Random springs in a harmonic three-dimensional Lieb lattice: the zero-point energy

Atoms of mass 1 (A) and 2 (B) on the infinite three-dimensional Lieb lattice (A sites at the corners of cubes and B sites on their edges) have one displacement x each. An A site (1/4 of all) has 6 neighbours, and a B site has 2 neighbours. A bond costs ½K(x_i − x_j)², with K = 1, and each site has a tether ½x². Independently, with probability 2/3, each bond has its stiffness multiplied by 9.
Bound the quantum ground-state energy per atom, e, with ħ = 1.

Bounds and ranges, including those in percent, are rounded outwards (lower ends down, upper ends up). Gaps and other percentages come from the printed bounds.

Let ξ = 1 or 9 be the factor on a bond's stiffness, so that ξ_k = ⟨ξᵏ⟩ = 19/3, 163/3, 1459/3, 13123/3. With D the force-constant matrix in mass-weighted coordinates, e = ½ tr √D per atom. This is 0.7731 to 0.7732 if every ξ = 1, and 2.0031 to 2.0032 if every ξ = 9. It is jointly concave in the ξ's and, as a trace norm, jointly convex in their square roots. By Jensen's inequality, the uniform crystal with ξ = 19/3 gives e ≤ 1.697, and that with ξ = 49/9 = ⟨√ξ⟩² gives e ≥ 1.580. Raising one ξ lowers D^(−1/2), and with it the slope of e in any other, so e is also concave in the probability. Two pure domains thus give e ≥ 1/3 × 0.7731 + 2/3 × 2.0031 ≥ 1.593.

At most μ₀ = 1 mode per atom can have ω > 0. The moments μ_k = tr Dᵏ per atom are sums over closed walks on the springs. Staying on one has the weight K(1/m_i + 1/m_j), and stepping to another at the same atom ±K/m (a tether is a spring with one end fixed). Using one bond j times brings a factor ξ_j:
μ₁ = 5/8 + (9/4)ξ₁ = 119/8
μ₂ = 7/16 + (15/4)ξ₁ + (27/8)ξ₂ + (63/8)ξ₁² = 8375/16
μ₃ = 11/32 + (81/16)ξ₁ + (135/16)ξ₂ + (369/16)ξ₁² + (81/16)ξ₃ + (567/16)ξ₁ξ₂ + 30ξ₁³ = 6823733/288
μ₄ = 19/64 + (51/8)ξ₁ + (237/16)ξ₂ + (729/16)ξ₁² + (135/8)ξ₃ + (1053/8)ξ₁ξ₂ + 120ξ₁³ + (243/32)ξ₄ + (567/8)ξ₁ξ₃ + (1377/32)ξ₂² + (495/2)ξ₁²ξ₂ + 90ξ₁⁴ = 662058299/576

Now 2e sums ω over the modes, and μ_k sums ω²ᵏ. By Hölder's inequality, e ≤ ½√(μ₀μ₁) ≤ 1.9285 and e ≥ ½√(μ₁³/μ₂) ≥ 1.2537. Polynomials that are nonnegative for ω ≥ 0 and have no odd power beyond ω, summed over the modes, do better:
(ω − 2)²(ω − 7)²(ω² + 18ω + 95) = ω⁶ − 120ω⁴ + 6015ω² − 20412ω + 18620 ≥ 0, so 40824e ≤ 18620μ₀ + 6015μ₁ − 120μ₂ + μ₃, or e ≤ 1.6896.
ω(ω − 3)²(ω − 7)²(121ω³ + 2420ω² + 16741ω + 42000) = 121ω⁸ − 14477ω⁶ + 574183ω⁴ − 10257219ω² + 18522000ω ≥ 0, so 37044000e ≥ 10257219μ₁ − 574183μ₂ + 14477μ₃ − 121μ₄, or e ≥ 1.5106.

Such polynomials with n double roots need the moments up to μ_2n, and the best roots are Gauss nodes. The moments are exact, from an expansion in the fluctuations of ξ with the listed number of terms.
n | μ_2n/μ_(2n−1) | terms | e ≥ | e ≤ | gap/upper bound | seconds from n − 1 to n
2 | 48.5 | 202 | 1.514 | 1.682 | 10% | 0.002
3 | 51.3 | 1294 | 1.594 | 1.663 | 4.1% | 0.006
4 | 53.3 | 8213 | 1.611 | 1.653 | 2.5% | 0.02
5 | 54.8 | 51059 | 1.6283 | 1.6480 | 1.2% | 0.1
6 | 55.9 | 312768 | 1.6374 | 1.6470 | 0.58% | 1
7 | 56.8 | 1911012 | 1.6405 | 1.6464 | 0.36% | 12
In all, 1.6405 ≤ e ≤ 1.6464.

The random mixture lies 2.9% to 3.4% above two pure domains. At other probabilities, with n = 6:
probability | μ₁ | μ₂ | e ≥ | e ≤ | excess over domains
0.1 | 4.675 | 63.0775 | 0.9115 | 0.9189 | 1.7% to 2.6%
0.25 | 7.375 | 153.4375 | 1.1116 | 1.1270 | 2.8% to 4.3%
0.5 | 11.875 | 354.4375 | 1.4347 | 1.4491 | 3.3% to 4.4%
0.75 | 16.375 | 618.4375 | 1.7336 | 1.7410 | 2.2% to 2.7%
0.9 | 19.075 | 807.0775 | 1.8980 | 1.9018 | 0.9% to 1.2%